Bounds on the lowest ²Σ⁺ and ⁴Σ⁺ levels of BHe₂⁶⁺ (line, R = 1.5 bohr)

Three electrons move in the continuum around fixed nuclei: B, He(1) and He(2) lie on a line in that order, with spacing R, where R = 1.5. In atomic units Ĥ = h₁ + h₂ + h₃ + 1/r₁₂ + 1/r₁₃ + 1/r₂₃, with h = −∇²/2 − 5/r_B − 2/r_He(1) − 2/r_He(2). Energies omit the nuclear repulsion, 4/1.5 + 10/1.5 + 10/3 ≈ 12.667. The point group is C∞v, of whose rotations about the z axis only multiples of 45° are used to sort the states. In each of the sectors ²Σ⁺ (totally symmetric) and ⁴Σ⁺, the levels are E₀ ≤ E₁ ≤ …, with each multiplet counted once. Enclose E₀.

Bounds are rounded outwards (lower ones and ρ down, upper ones up). Percentage gaps come from the printed numbers.

The simplest bound unites the centres. With the hydrogen-like g_A = −∇²/2 − 9/r_A, h = (5/9)g_B + (2/9)g_He(1) + (2/9)g_He(2), so dropping the repulsion and filling each g's shells gives at least −91.125 for doublets (1s² 2s) and −60.75 for quartets (1s 2s 2p). The states of h below −1.7 are counted by the eigenvalues above 1 of its Birman–Schwinger kernel. Expanding that in 1950 Sturmians, with a bound on the rest, shows that eigenvalue number 34 is at most 0.989, so there are only 33: 11×σ + 7×π + 3×δ + φ. Gaussian orbitals |i⟩ approximate those, and 5×σ + 2×π more allow for correlation. Bounds on their residuals prove h ≥ Σ eᵢ|i⟩⟨i| − 1.7(1 − P), where P projects on all 42. These are the main ones used below, with their radius about the centre of charge, their mean inverse distance from each kind of centre (which shows where they sit) and their e:

orbital | √⟨r²⟩ | ⟨1/r_B⟩ | ⟨1/r_He(1)⟩ | ⟨1/r_He(2)⟩ | e
1σ | 1.05 | 5.01 | 0.67 | 0.33 | −14.541
2σ | 0.852 | 0.86 | 1.98 | 0.61 | −6.755
3σ | 1.71 | 0.67 | 0.85 | 1.55 | −5.187
1π | 1.32 | 1.25 | 0.68 | 0.35 | −5.072
4σ | 1.8 | 1.31 | 0.50 | 0.29 | −4.642
5σ | 1.6 | 0.90 | 1.22 | 1.11 | −4.375
6σ | 1.9 | 0.58 | 0.71 | 0.57 | −3.248
1δ | 1.9 | 0.63 | 0.56 | 0.36 | −3.016
1φ | 2.7 | 0.41 | 0.41 | 0.31 | −2.024

Without repulsion a configuration has its bare energy, the sum of its e. Bazley's projection restores part of the repulsion: by Cauchy–Schwarz, 1/r₁₂ is at least the operator that is (Q r₁₂ Q)⁻¹ on a set Q of orbital pairs and 0 elsewhere. One use of it is to split Ĥ into pairs, as half the sum of hᵢ + hⱼ + 2/rᵢⱼ. Each term is then above −19.870 (³Σ⁺) as a triplet and −23.886 (¹Σ⁺) as a singlet. That gives (3/4)(−19.870 − 23.886) ≥ −32.817 for doublets, which have on average 3/2 pairs of each kind, and (3/2)(−19.870) ≥ −29.805 for quartets, whose three pairs are all triplets. With the three projected repulsions kept together, a state with an electron outside P is only known to lie above the other two electrons' bound plus that electron's −1.7. That is a ceiling on the bounds, at −26.400 − 1.7 = −28.100 for doublets and −20.550 − 1.7 = −22.250 for quartets. With all pairs in Q, the sectors with the lowest bounds are:

sector | lowest configuration | bare | configurations | E₀ ≥
²Σ⁺ | (1σ)² 2σ | −14.541 − 14.541 − 6.755 = −35.837 | 3116 | −31.717
²Π | (1σ)² 1π | −14.541 − 14.541 − 5.072 = −34.154 | 4281 | −29.565
²Δ | (1σ)² 1δ | −14.541 − 14.541 − 3.016 = −32.098 | 3003 | −28.348
²Φ | (1σ)² 1φ | −14.541 − 14.541 − 2.024 = −31.106 | 1889 | ceiling
⁴Σ⁺ | 1σ 2σ 3σ | −14.541 − 6.755 − 5.187 = −26.483 | 1319 | −24.623
⁴Π | 1σ 2σ 1π | −14.541 − 6.755 − 5.072 = −26.368 | 2016 | −23.968
⁴Δ | 1σ 2σ 1δ | −14.541 − 6.755 − 3.016 = −24.312 | 1390 | −22.514
⁴Σ⁻ | 1σ (1π)² | −14.541 − 5.072 − 5.072 = −24.685 | 967 | ceiling
⁴Φ | 1σ 2σ 1φ | −14.541 − 6.755 − 2.024 = −23.320 | 864 | ceiling

The next bare energies in ²Σ⁺ are (1σ)² 3σ at −34.269, (1σ)² 4σ at −33.724 and (1σ)² 5σ at −33.457. The next bare energies in ⁴Σ⁺ are 1σ 2σ 4σ at −25.938, 1σ 2σ 5σ at −25.671 and 1σ 2σ 6σ at −24.544. With Q limited to pairs of the lowest orbitals (42 s in all), the ceiling and the first two levels' bounds are:

orbitals | ²Σ⁺ ceiling | E₀ ≥ | E₁ ≥ | ⁴Σ⁺ ceiling | E₀ ≥ | E₁ ≥
2 | −28.483 | −32.161 | −31.971 | −22.311 | −25.799 | −25.254
3 | −28.474 | −32.138 | −31.417 | −22.289 | −25.232 | −24.965
5 | −28.469 | −32.133 | −31.412 | −22.289 | −25.232 | −24.965
7 | −28.411 | −32.064 | −30.953 | −22.275 | −24.686 | −23.868
12 | −28.402 | −32.045 | −30.938 | −22.269 | −24.676 | −23.855
18 | −28.388 | −32.030 | −30.919 | −22.267 | −24.664 | −23.828
33 | −28.378 | −32.015 | −30.907 | −22.264 | −24.654 | −23.821
37 | −28.271 | −31.901 | −30.796 | −22.257 | −24.642 | −23.784
42 | −28.100 | −31.717 | −30.616 | −22.250 | −24.623 | −23.755

For a normalized ψ of K symmetrized correlated Gaussians, λ = ⟨Ĥ⟩ is an upper bound and r = (Ĥ − λ)ψ is the residual. If λ < ρ ≤ E₁, then (Ĥ − E₀)(Ĥ − ρ) ≥ 0, which gives Temple's E₀ ≥ λ − ‖r‖²/(ρ − λ). Even with half its kinetic energy, h is certified to stay above −32. So with T the electrons' kinetic energy and any s > 0, Ĥ + c ≥ (T + s)/2 for c = 96 + s/2. Dividing the product by Ĥ + c discounts the residual's short wavelengths, and gives the weighted bound E₀ ≥ λ − μ(ρ + c)/(ρ − λ) for a certified μ ≥ 2⟨r|(T + s)⁻¹|r⟩. Both norms are rounded up far enough to cover the rounding of λ.

²Σ⁺ has ρ = −30.62, s = 20 and c = 106:

K | λ | ‖r‖² | μ | Temple's bound | weighted bound | seconds
4 | −30.989 | 212 | 0.496 | −605.6 | −132.313 | 0.3
8 | −31.199 | 156 | 0.173 | −300.7 | −53.722 | 0.6
16 | −31.290 | 104 | 0.0938 | −186.6 | −41.844 | 1.3
32 | −31.333 | 58.8 | 0.0265 | −113.9 | −34.135 | 3.3
64 | −31.345 | 28.9 | 0.00602 | −71.3 | −31.971 | 9.6
128 | −31.347 | 14.3 | 0.00119 | −51.1 | −31.471 | 34
256 | −31.3481 | 7.79 | 0.000189 | −42.1 | −31.3677 | 130

In the last row ρ − λ = 0.7281, so the weighted bound subtracts 0.000189·75.38/0.7281 ≤ 0.0196.

⁴Σ⁺ has ρ = −23.755, s = 20 and c = 106:

K | λ | ‖r‖² | μ | Temple's bound | weighted bound | seconds
4 | −24.002 | 138 | 0.471 | −582.8 | −180.834 | 0.3
8 | −24.305 | 94.5 | 0.216 | −196.2 | −56.605 | 0.6
16 | −24.432 | 80.7 | 0.125 | −143.7 | −39.618 | 1.2
32 | −24.494 | 52.4 | 0.0452 | −95.5 | −29.525 | 3.0
64 | −24.516 | 26.9 | 0.0132 | −59.9 | −25.943 | 10
128 | −24.523 | 13.2 | 0.00340 | −41.8 | −24.888 | 33
256 | −24.5250 | 8.16 | 0.000710 | −35.2 | −24.6009 | 120

In the last row ρ − λ = 0.7700, so the weighted bound subtracts 0.000710·82.245/0.7700 ≤ 0.0759.

Here are the lower bounds together. In brackets is each one's gap to the best upper bound, relative to the ionization energy (the ion's ground energy, from a separate trial function, less this level's upper bound: −26.045 + 31.348 = 5.303 for ²Σ⁺) and the mean electron repulsion (1.781 for ⁴Σ⁺).

method | ²Σ⁺ | ⁴Σ⁺
united centres | −91.125 (1127%) | −60.75 (2034%)
bare | −35.837 (85%) | −26.483 (110%)
pairs | −32.817 (28%) | −29.805 (296%)
Bazley, 42 orbitals | −31.717 (7.0%) | −24.623 (5.5%)
Temple | −42.1 (203%) | −35.2 (599%)
weighted | −31.3677 (0.37%) | −24.6009 (4.3%)
E₀ ∈ | [−31.3677, −31.3481] | [−24.6009, −24.5250]

⁴Σ⁺ − ²Σ⁺ is in [6.7472, 6.8427], and the first row whose bound on ⁴Σ⁺ proves that order is "bare". Adding at least 12.666 for the centres puts ²Σ⁺ above −18.702, at least 5.270 above separated ground-state B³⁺ + He⁺ + He²⁺ (at most −(5 − 5/16)² − 2 ≤ −23.972, by a screened 1s² trial function). Adding at least 12.666 for the centres puts ⁴Σ⁺ above −11.935, at least 4.565 above separated ground-state B⁴⁺ + He⁺ + He⁺ (−25/2 − 2 − 2 = −16.5). The lowest doublet is ²Σ⁺, as the same methods give ²Π ≥ −29.565, ²Δ ≥ −28.348 and at least −28.100 in every other sector. The lowest quartet is ⁴Σ⁺, as the same methods give ⁴Π ≥ −23.968, ⁴Δ ≥ −22.514 and at least −22.250 in every other sector. The last trial functions have these means, which are not bounds (Σ runs over the electrons or their pairs, and equivalent centres are averaged):

state | kinetic energy | r₁₂ | Σ1/rᵢⱼ | Σ1/r_B | Σ1/r_He(1) | Σ1/r_He(2)
²Σ⁺ | 24.343 | 1.32 | 4.118 | 10.039 | 3.351 | 1.455
⁴Σ⁺ | 17.487 | 2.05 | 1.781 | 6.256 | 3.392 | 2.864